Blume–Capel model on the square lattice, with J₁, J₂, J₃, h and D

The infinite square lattice consists of the integer points (x, y), with metric R² = x² + y². Each site has a spin S = 0 or ±1, and H = Σ J SᵢSⱼ + Σ D Sᵢ² − Σ h Sᵢ, counting each pair once, with couplings labelled by symmetry class.

class | R² | example | pairs per site
1 | 1 | (0,0) to (1,0) | 2
2 | 2 | (0,0) to (1,1) | 2
3 | 4 | (0,0) to (2,0) | 2

Bound the ground-state energy per site, E₀, for (J₁, J₂, J₃, h, D) = (5, 1, 1, 6, 6), (8, 5, −2, 19, 9), (−4, 2, 2, 9, 8), (8, 3, 1, 17, 12), (−6, 3, 1, 3, 7), (6, 3, 1, 1, 1) and (20, 20, 6, 85, −2).

With spatial averages M = ⟨S⟩, Q = ⟨S²⟩ and C = ⟨SᵢSⱼ⟩, the energy per site is E = 2J₁C₁ + 2J₂C₂ + 2J₃C₃ − hM + DQ. An inequality that holds in every state of a small cluster can be averaged over all the cluster's symmetry images. That makes it a linear constraint on these moments in any configuration, periodic or not. Below, a, b, c, … are the values on a cluster's sites, in order, and brackets give the classes of their pairs. Each step adds a constraint that the last optimum violates, and minimizes E again. The steps were picked from a wider search, with the final certificate known.

For (5, 1, 1, 6, 6), E = −6M + 6Q + 10C₁ + 2C₂ + 2C₃. Term by term, E ≥ −20 at the moments (M, Q, C₁, C₂, C₃) = (1, 0, −1, −1, −1).
On the site a (0,0), the integer N = a has ⟨N⟩ = M and ⟨N²⟩ = Q, so N(N−1) ≥ 0 gives L₁ = −M + Q ≥ 0. It was −1 at the last optimum; now linear programming gives E ≥ −14 at (1, 1, −1, −1, −1).
On (0,0), (1,0) [in class 1], (a+b)(a+b−1) ≥ 0 gives L₂ = −M + Q + C₁ ≥ 0. It was −1; now E ≥ −8 at (0, 1, −1, −1, −1).
On the straight row a (0,0), b (1,0), c (2,0) [ab, bc in class 1; ac in 3], (a+b+c)(a+b+c−1) ≥ 0 gives L₃ = −3M + 3Q + 4C₁ + 2C₃ ≥ 0. It was −3; now E ≥ −5 at (0, 1, −1, −1, 1/2).
On the sites of L₃, −a − 2b − c + 2b² + 2ab + ac + 2bc ≥ −1 in all 3³ states, so L₄ = 1 − 4M + 2Q + 4C₁ + C₃ ≥ 0. It was −1/2, but (−1/4, 3/4, −1, −1, 1/2) still reaches −5.
On the square a (0,0), b (1,0), c (0,1), d (1,1) [ab, ac, bd, cd in 1; ad, bc in 2], N = a+b+c+d has ⟨N⟩ = 4M and ⟨N²⟩ = 4Q + 8C₁ + 4C₂, so N(N−1) ≥ 0 gives L₅ = −M + Q + 2C₁ + C₂ ≥ 0. It was −2; now E ≥ −1 at (−1/4, 3/4, −1, 1, 1/2).
On the straight row a (−1,0), b (0,0), c (1,0), d (2,0), add these lines, whose means follow the arrows:
  −(a + d) − 2(b + c) → −6M
  4(b² + c²) + a² + d² → 10Q
  6bc + 4(ab + cd) → 14C₁
  2(ac + bd) → 4C₃
Over 3⁴ states the least sum is 0, so L₆ = −3M + 5Q + 7C₁ + 2C₃ ≥ 0. It was −3/2; now E ≥ −2/5 at (1/5, 3/5, −2/5, 2/5, 1/5).
The certificate is E + 2/5 = (2/5)L₃ + (2/5)L₄ + 2L₅ + (2/5)L₆, in which no term is negative. From above, a search of periodic cells suggests S = −1 where x − y ≡ 0 mod 5; S = +1 for 1, 4; otherwise S = 0 (5-site cell). Per cell SᵢSⱼ sums to −4 over 10, 4 over 10 and 2 over 10 pairs, which matches the optimum, so E₀ = −2/5.
Relative to the ordering energy (a uniformly random configuration’s energy minus this one’s), 4 + 2/5 = 22/5, the gap went 445%, 309%, 173%, 105%, 105%, 14%, 0, and dropping one constraint reopens it to 12% (L₃), 6.1% (L₄), 82% (L₅) or 14% (L₆). For general couplings the multipliers are (h + 3D − 4J₁ − 4J₃)/2 on L₂, (6J₂ + 8J₃ + h + 2D − 6J₁)/5 on L₃, (4J₁ − 4J₂ − 2J₃ + h − 3D)/5 on L₄, 2J₂ on L₅ and (8J₁ − 8J₂ − 4J₃ − 3h − D)/10 on L₆. Varying h alone, the proof holds for 6 ≤ h ≤ 22/3.

For (8, 5, −2, 19, 9), E = −19M + 9Q + 16C₁ + 10C₂ − 4C₃. With L₁ to L₆, E ≥ −16 at (1, 1, 1/2, −1, 1).
On (0,0), (1,1) [in class 2], (a+b)(a+b−1) ≥ 0 gives L₇ = −M + Q + C₂ ≥ 0. It was −1; now E ≥ −14 at (1, 1, 0, 0, 1).
On the sites of L₅, N = a+b+c+d has ⟨N⟩ = 4M and ⟨N²⟩ = 4Q + 8C₁ + 4C₂, so (N−1)(N−2) ≥ 0 gives L₈ = 1 − 6M + 2Q + 4C₁ + 2C₂ ≥ 0. It was −3; now E ≥ −29/4 at (1/4, 1, 0, −3/4, 1).
On the sites of L₇, −a − b + ab ≥ −1 in all 3² states, so L₉ = 1 − 2M + C₂ ≥ 0. It was −1/4; now E ≥ −7 at (1/4, 3/4, 0, −1/2, 1).
On (0,0), (2,0) [in class 3], (a−b)(a−b−1) ≥ 0 gives L₁₀ = Q − C₃ ≥ 0. It was −1/4; now E ≥ −27/4 at (1/4, 1, −1/8, −1/2, 1).
On the square a (0,0), b (1,0), c (0,1), d (1,1), add:
  −(a + b + c + d) → −4M
  ab + ac + bd + cd → 4C₁
  ad + bc → 2C₂
Over 3⁴ states the least sum is −2, so L₁₁ = 1 − 2M + 2C₁ + C₂ ≥ 0. It was −1/4; now E ≥ −6 at (1/4, 3/4, 0, −1/2, 3/4).
The certificate is E + 6 = 3L₅ + L₈ + 2L₉ + 4L₁₀ + 3L₁₁. Take S = −1 at (0,0); S = 0 at (0,1); otherwise S = +1, with periods (2,0), (0,2) (4-site 2×2 cell). Per cell SᵢSⱼ sums to 0 over 8, −4 over 8 and 6 over 8 pairs, which matches the optimum, so E₀ = −6.
Relative to the ordering energy, 6 + 6 = 12, the gap went 83%, 67%, 10%, 8.3%, 6.3%, 0, and dropping one constraint reopens it to 6.8% (L₅), 8.3% (L₈), 8.3% (L₁₀) or 6.3% (L₁₁). Dropping just L₉ costs nothing. As C₂ = −1/2 + L₅ − (1/2)L₈ + L₉, any configuration within ε of E₀ has −1/2 − (1/2)ε ≤ C₂ ≤ −1/2 + (1/2)ε.

For (−4, 2, 2, 9, 8), E = −9M + 8Q − 8C₁ + 4C₂ + 4C₃. With L₁ to L₁₁, E ≥ −25/2 at (1/2, 1/2, 1, 0, −1).
On the sites of L₁₀, (a+b)(a+b−1) ≥ 0 gives L₁₂ = −M + Q + C₃ ≥ 0. It was −1; now E ≥ −17/2 at (1/2, 1/2, 1, 0, 0).
On the sites of L₃, (a−b+c)(a−b+c−1) ≥ 0 gives L₁₃ = −M + 3Q − 4C₁ + 2C₃ ≥ 0. It was −3; now E ≥ −5/2 at (1/2, 1/2, 1/2, 0, 1/2).
On a (−1,0), b (0,0), c (1,0), d (0,1) [ab, bc, bd in 1; ad, cd in 2; ac in 3], N = a−b+c+d has ⟨N⟩ = 2M and ⟨N²⟩ = 4Q − 6C₁ + 4C₂ + 2C₃, so (N−1)(N−2) ≥ 0 gives L₁₄ = 1 − 3M + 2Q − 3C₁ + 2C₂ + C₃ ≥ 0. It was −1/2; now E ≥ −2 at (2/3, 2/3, 1/3, 1/3, 0).
On the sites of L₁₀, (a+b−1)(a+b−2) ≥ 0 gives L₁₅ = 1 − 3M + Q + C₃ ≥ 0. It was −1/3, but (1/2, 1/2, 1/4, 1/8, 0) still reaches −2.
On the centred square a (0,−1), b (−1,0), c (0,0), d (1,0), e (0,1) [ac, bc, cd, ce in 1; ab, ad, be, de in 2; ae, bd in 3], N = a+b−c+d+e has ⟨N⟩ = 3M and ⟨N²⟩ = 5Q − 8C₁ + 8C₂ + 4C₃, so (N−1)(N−2) ≥ 0 gives L₁₆ = 2 − 9M + 5Q − 8C₁ + 8C₂ + 4C₃ ≥ 0. It was −1; now E ≥ −5/3 at (2/3, 2/3, 1/2, 5/12, 1/3).
The certificate is E + 5/3 = (13/6)L₁ + (5/6)L₁₃ + (2/3)L₁₄ + (1/3)L₁₅ + (1/3)L₁₆. Take S = 0 where 3x + 2y ≡ 0, 1, 3, 10 mod 12; otherwise S = +1 (12-site cell). Per cell SᵢSⱼ sums to 12 over 24, 10 over 24 and 8 over 24 pairs, which matches the optimum, so E₀ = −5/3.
Relative to the ordering energy, 16/3 + 5/3 = 7, the gap went 155%, 98%, 12%, 4.8%, 4.8%, 0, and dropping one constraint reopens it to 6.3% (L₁), 33% (L₁₃), 1.2% (L₁₄), 1.2% (L₁₅) or 4.8% (L₁₆). The simpler choice of S = +1 where y ≡ 0, 1 mod 4; otherwise S = 0 (4-site cell) has moments (1/2, 1/2, 3/8, 1/4, 1/4), so the certificate's nonzero terms are L₁₄ = 1/8 and L₁₅ = 1/4, and it lies (2/3)·(1/8) + (1/3)·(1/4) = 1/6 above the lower bound.

For (8, 3, 1, 17, 12), E = −17M + 12Q + 16C₁ + 6C₂ + 2C₃. With L₁ to L₁₆, E ≥ −5/4 at (1/4, 1/4, 0, 0, 0).
On the sites of L₁₆, N = a+b+2c+d+e has ⟨N⟩ = 6M and ⟨N²⟩ = 8Q + 16C₁ + 8C₂ + 4C₃, so (N−1)(N−2) ≥ 0 gives L₁₇ = 1 − 9M + 4Q + 8C₁ + 4C₂ + 2C₃ ≥ 0. It was −1/4; now E ≥ −1 at (1/4, 1/4, 0, 0, 1/8).
The certificate is E + 1 = 6L₂ + L₅ + L₇ + L₁₇. Take S = +1 where 2x + y ≡ 0 mod 4; otherwise S = 0 (4-site cell). Per cell SᵢSⱼ sums to 0 over 8, 0 over 8 and 1 over 8 pairs, which matches the optimum, so E₀ = −1.
Relative to the ordering energy, 8 + 1 = 9, the gap went 2.8%, 0, and dropping one constraint reopens it to 2.8% (L₂), 3.7% (L₅) or 2.8% (L₁₇). Dropping just L₇ costs nothing. For general couplings the multipliers are D − 2J₂ on L₂, (2J₁ + 2J₂ − 3J₃ − h)/2 on L₅, (2J₂ + D − 2J₁)/2 on L₇, (h − 5J₃ − D)/4 on L₈ and J₃ on L₁₇. Varying h alone, the proof holds for 17 ≤ h ≤ 19.

For (−6, 3, 1, 3, 7), E = −3M + 7Q − 12C₁ + 6C₂ + 2C₃. With L₁ to L₁₇, E ≥ −29/3 at (−17/18, 11/18, 1, −1, 11/18).
On the sites of L₇, (a+b)(a+b+1) ≥ 0 gives L₁₈ = M + Q + C₂ ≥ 0. It was −4/3; now E ≥ −7 at (−13/42, 31/42, 1, −3/7, 31/42).
On (0,0), (1,0), (0,1) [ab, ac in 1; bc in 2], (b+c−a)(b+c−a−1) ≥ 0 gives L₁₉ = −M + 3Q − 4C₁ + 2C₂ ≥ 0. It was −7/3; now E ≥ −46/15 at (−7/15, 1, 3/5, −8/15, −8/15).
On the sites of L₁₆, N = a+b−2c+d+e has ⟨N⟩ = 2M and ⟨N²⟩ = 8Q − 16C₁ + 8C₂ + 4C₃, so N(N−1) ≥ 0 gives L₂₀ = −M + 4Q − 8C₁ + 4C₂ + 2C₃ ≥ 0. It was −53/15; now E ≥ −3/4 at (3/4, 1, 7/8, 5/8, 5/8).
On the sites of L₁₆, N = a+b−2c+d+e has ⟨N⟩ = 2M and ⟨N²⟩ = 8Q − 16C₁ + 8C₂ + 4C₃, so (N−1)(N−2) ≥ 0 gives L₂₁ = 1 − 3M + 4Q − 8C₁ + 4C₂ + 2C₃ ≥ 0. It was −1/2; now E ≥ −1/2 at (1/2, 1/2, 3/8, 1/4, 1/4).
The certificate is E + 1/2 = L₁₉ + (1/2)L₂₀ + (1/2)L₂₁. Take S = +1 where y ≡ 0, 1 mod 4; otherwise S = 0 (4-site cell). Per cell SᵢSⱼ sums to 3 over 8, 2 over 8 and 2 over 8 pairs, which matches the optimum, so E₀ = −1/2.
Relative to the ordering energy, 14/3 + 1/2 = 31/6, the gap went 177%, 126%, 50%, 4.8%, 0, and dropping one constraint reopens it to 4.8% (L₁₉), 29% (L₂₀) or 4.8% (L₂₁). The simpler choice of S = +1 everywhere has moments (1, 1, 1, 1, 1), so the certificate's nonzero term is L₂₀ = 1, and it lies (1/2)·1 = 1/2 above the lower bound.

For (6, 3, 1, 1, 1), E = −M + Q + 12C₁ + 6C₂ + 2C₃. With L₁ to L₂₁, E ≥ −11 at (−1, 1, −1, 0, −1/2).
On the sites of L₁₉, (a+b+c)(a+b+c+1) ≥ 0 gives L₂₂ = 3M + 3Q + 4C₁ + 2C₂ ≥ 0. It was −4; now E ≥ −8 at (−1/5, 1, −2/5, −2/5, −1).
On the sites of L₃, (a+b+c)(a+b+c+1) ≥ 0 gives L₂₃ = 3M + 3Q + 4C₁ + 2C₃ ≥ 0. It was −6/5; now E ≥ −298/39 at (−7/39, 1, −7/39, −32/39, −34/39).
On (0,0), (2,0), (1,1) [ac, bc in 2; ab in 3], (a+b+c)(a+b+c+1) ≥ 0 gives L₂₄ = 3M + 3Q + 4C₂ + 2C₃ ≥ 0. It was −100/39; now E ≥ −34/5 at (−1/5, 1, −2/5, −2/5, −2/5).
On the sites of L₅, N = a+b+c+d has ⟨N⟩ = 4M and ⟨N²⟩ = 4Q + 8C₁ + 4C₂, so N(N+1) ≥ 0 gives L₂₅ = M + Q + 2C₁ + C₂ ≥ 0. It was −2/5; now E ≥ −69/11 at (−1/22, 1, −7/22, −7/22, −35/44).
On the sites of L₁₆, N = a+b+2c+d+e has ⟨N⟩ = 6M and ⟨N²⟩ = 8Q + 16C₁ + 8C₂ + 4C₃, so N(N−1) ≥ 0 gives L₂₆ = −3M + 4Q + 8C₁ + 4C₂ + 2C₃ ≥ 0. It was −14/11; now E ≥ −5 at (0, 1, −5/7, 3/7, 0).
The certificate is E + 5 = 2L₂₅ + L₂₆ + 5(1 − Q). Take S = −1 where 2x + y ≡ 0, 1 mod 4; otherwise S = +1 (4-site cell). Per cell SᵢSⱼ sums to −4 over 8, 0 over 8 and 0 over 8 pairs, and the moments are (0, 1, −1/2, 0, 0), so E₀ = −5.
Relative to the ordering energy, 2/3 + 5 = 17/3, the gap went 106%, 53%, 47%, 32%, 22%, 0, and dropping one constraint reopens it to 14% (L₂₅) or 22% (L₂₆). The simpler choice of S = −1 where y ≡ 0 mod 2; otherwise S = +1 (2-site cell) has moments (0, 1, 0, −1, 1), so the certificate's nonzero term is L₂₆ = 2, and it lies 2 above the lower bound.

For (20, 20, 6, 85, −2), E = −85M − 2Q + 40C₁ + 40C₂ + 12C₃. With L₁ to L₂₆, E ≥ −48 at (1/2, 1, 1/16, 0, −1/2).
On the square a (0,−1), b (−1,0), c (1,0), d (0,1), add:
  −(a + b + c + d) → −4M
  ab + ac + bd + cd → 4C₂
  ad + bc → 2C₃
Over 3⁴ states the least sum is −2, so L₂₇ = 1 − 2M + 2C₂ + C₃ ≥ 0. It was −1/2; now E ≥ −409/9 at (5/9, 1, −1/36, 2/9, −1/3).
On the sites of L₁₀, −a − b + ab ≥ −1 in all 3² states, so L₂₈ = 1 − 2M + C₃ ≥ 0. It was −4/9; now E ≥ −89/2 at (1/2, 1, 0, 0, 0).
On the centred square a (0,−1), b (−1,0), c (0,0), d (1,0), e (0,1), add:
  −2(a + b + c + d + e) → −10M
  ac + bc + cd + ce → 4C₁
  ab + ad + be + de → 4C₂
  ae + bd → 2C₃
Over 3⁵ states the least sum is −4, so L₂₉ = 2 − 5M + 2C₁ + 2C₂ + C₃ ≥ 0. It was −1/2; now E ≥ −119/3 at (1/3, 1, 0, −1/3, 1/3).
The certificate is E + 119/3 = (17/3)L₉ + (31/3)L₁₁ + (7/3)L₂₇ + (29/3)L₂₉ + 2(1 − Q). Take S = −1 where 3x + y ≡ 0, 1 mod 6; otherwise S = +1 (6-site cell). Per cell SᵢSⱼ sums to 0 over 12, −4 over 12 and 4 over 12 pairs, which matches the optimum, so E₀ = −119/3.
Relative to the ordering energy, −4/3 + 119/3 = 115/3, the gap went 22%, 15%, 13%, 0, and dropping one constraint reopens it to 7.4% (L₉), 6.7% (L₁₁), 4.4% (L₂₇) or 13% (L₂₉). As C₂ = −1/3 + (1/3)L₉ + (2/3)L₁₁ + (2/3)L₂₇ − (2/3)L₂₉, any configuration within ε of E₀ has −1/3 − (2/29)ε ≤ C₂ ≤ −1/3 + (2/7)ε.

The searches whose results were kept took 0.9 s.